Overlapping pair projectors on a tree of six sites

Each site has d states, and Pᵢⱼ projects two sites on the pair state (i,j) = Σₖ|kk⟩/√d. Enclose the lowest eigenvalue E₀ of
  (a) H = −4P₁₂ − 4P₂₃ − 3P₂₄ − 4P₄₅ − 4P₄₆, with d = 3
  (b) H = −2P₁₂ − 2P₂₃ − 3P₂₄ − 2P₄₅ − 2P₄₆, with d = 5
  (c) H = −3P₁₂ − 3P₂₃ − 2P₂₄ − 2P₄₅ − 2P₄₆, with d = 5

Bounds, including intermediate ones, are rounded outwards (lower ones down, upper ones up). Percentages come from the rounded numbers as printed.

(a) Giving each term its own lowest eigenvalue, E₀ ≥ −19. Two projectors that share a site obey PP′P = P/d², so their ranges overlap by 1/d. Divide each bond's coupling into weights w for its two ends. Around one site, Σ wP is then at most the top eigenvalue of the Gram matrix with diagonal w and other entries √(ww′)/d. That matrix is diagonal plus rank one, so a number λ, no less than any w, is at least that eigenvalue if Σ w/(dλ − (d − 1)w) ≤ 1. Split −H into the left sides of
  4P₁₂ + 4P₂₃ + (3/2)P₂₄ ≤ 5.66, as 4/8.98 + 4/8.98 + 1.5/13.98 ≤ 0.9982
  (3/2)P₂₄ + 4P₄₅ + 4P₄₆ ≤ 5.66, as 1.5/13.98 + 4/8.98 + 4/8.98 ≤ 0.9982
So E₀ ≥ −11.32.

For an upper bound, take a + b + c with a = (1,2)(3,5)(4,6), b = (1,6)(2,3)(4,5), c = (1,2)(3,6)(4,5). Two such products, drawn together, form loops, and overlap by d^(loops − pairs). Pᵢⱼ multiplies that by 1 if i and j are an odd number of steps apart on a loop, by 1/d if an even number, and by 1/d² if on different loops. So
  ⟨a|H|a⟩ = −(8 + 11/9) = −83/9
  ⟨a|b⟩ = 1/9, ⟨a|H|b⟩ = −(1/9)(19) = −19/9
  ⟨a|c⟩ = 1/3, ⟨a|H|c⟩ = −(1/3)(12 + 7/9) = −115/27
  ⟨b|H|b⟩ = −(8 + 11/9) = −83/9
  ⟨b|c⟩ = 1/3, ⟨b|H|c⟩ = −(1/3)(12 + 7/9) = −115/27
  ⟨c|H|c⟩ = −(8 + 11/9) = −83/9
and ⟨H⟩ = [−83/9 + 2·(−19/9) + 2·(−115/27) − 83/9 + 2·(−115/27) − 83/9]/[1 + 2·(1/9) + 2·(1/3) + 1 + 2·(1/3) + 1] = −1321/123 ≤ −10.7398.

Hence −11.32 ≤ E₀ ≤ −10.7398, a gap of 6.7% of the trial energy's depth below the spectrum's mean (at −19/9). Numerically (uncertified) E₀ ≈ −11.3086, so the upper bound has 98% of the slack.

(b) Term by term, E₀ ≥ −11. Split −H into the left sides of
  2P₁₂ + 2P₂₃ + (3/2)P₂₄ ≤ 2.62, as 2/5.1 + 2/5.1 + 1.5/7.1 ≤ 0.9956
  (3/2)P₂₄ + 2P₄₅ + 2P₄₆ ≤ 2.62, as 1.5/7.1 + 2/5.1 + 2/5.1 ≤ 0.9956
So E₀ ≥ −5.24.

For an upper bound, take a + b + c with a = (1,2)(3,5)(4,6), b = (1,2)(3,6)(4,5), c = (1,5)(2,3)(4,6). So
  ⟨a|H|a⟩ = −(4 + 7/25) = −107/25
  ⟨a|b⟩ = 1/5, ⟨a|H|b⟩ = −(1/5)(6 + 5/25) = −31/25
  ⟨a|c⟩ = 1/5, ⟨a|H|c⟩ = −(1/5)(6 + 5/25) = −31/25
  ⟨b|H|b⟩ = −(4 + 7/25) = −107/25
  ⟨b|c⟩ = 1/25, ⟨b|H|c⟩ = −(1/25)(11) = −11/25
  ⟨c|H|c⟩ = −(4 + 7/25) = −107/25
and ⟨H⟩ = [−107/25 + 2·(−31/25) + 2·(−31/25) − 107/25 + 2·(−11/25) − 107/25]/[1 + 2·(1/5) + 2·(1/5) + 1 + 2·(1/25) + 1] = −467/97 ≤ −4.8144.

Hence −5.24 ≤ E₀ ≤ −4.8144, a gap of 9.7% of the trial energy's depth below the spectrum's mean (at −11/25).

(c) Term by term, E₀ ≥ −12. Split −H into the left sides of
  3P₁₂ + 3P₂₃ + P₂₄ ≤ 3.69, as 3/6.45 + 3/6.45 + 1/14.45 ≤ 0.9995
  P₂₄ + 2P₄₅ + 2P₄₆ ≤ 2.51, as 1/8.55 + 2/4.55 + 2/4.55 ≤ 0.9961
So E₀ ≥ −31/5 = −6.2.

For an upper bound, take a + b + c with a = (1,2)(3,5)(4,6), b = (1,5)(2,3)(4,6), c = (1,2)(3,6)(4,5). So
  ⟨a|H|a⟩ = −(5 + 7/25) = −132/25
  ⟨a|b⟩ = 1/5, ⟨a|H|b⟩ = −(1/5)(8 + 4/25) = −204/125
  ⟨a|c⟩ = 1/5, ⟨a|H|c⟩ = −(1/5)(7 + 5/25) = −36/25
  ⟨b|H|b⟩ = −(5 + 7/25) = −132/25
  ⟨b|c⟩ = 1/25, ⟨b|H|c⟩ = −(1/25)(12) = −12/25
  ⟨c|H|c⟩ = −(5 + 7/25) = −132/25
and ⟨H⟩ = [−132/25 + 2·(−204/125) + 2·(−36/25) − 132/25 + 2·(−12/25) − 132/25]/[1 + 2·(1/5) + 2·(1/5) + 1 + 2·(1/25) + 1] = −2868/485 ≤ −5.9134.

Hence −6.2 ≤ E₀ ≤ −5.9134, a gap of 5.3% of the trial energy's depth below the spectrum's mean (at −12/25).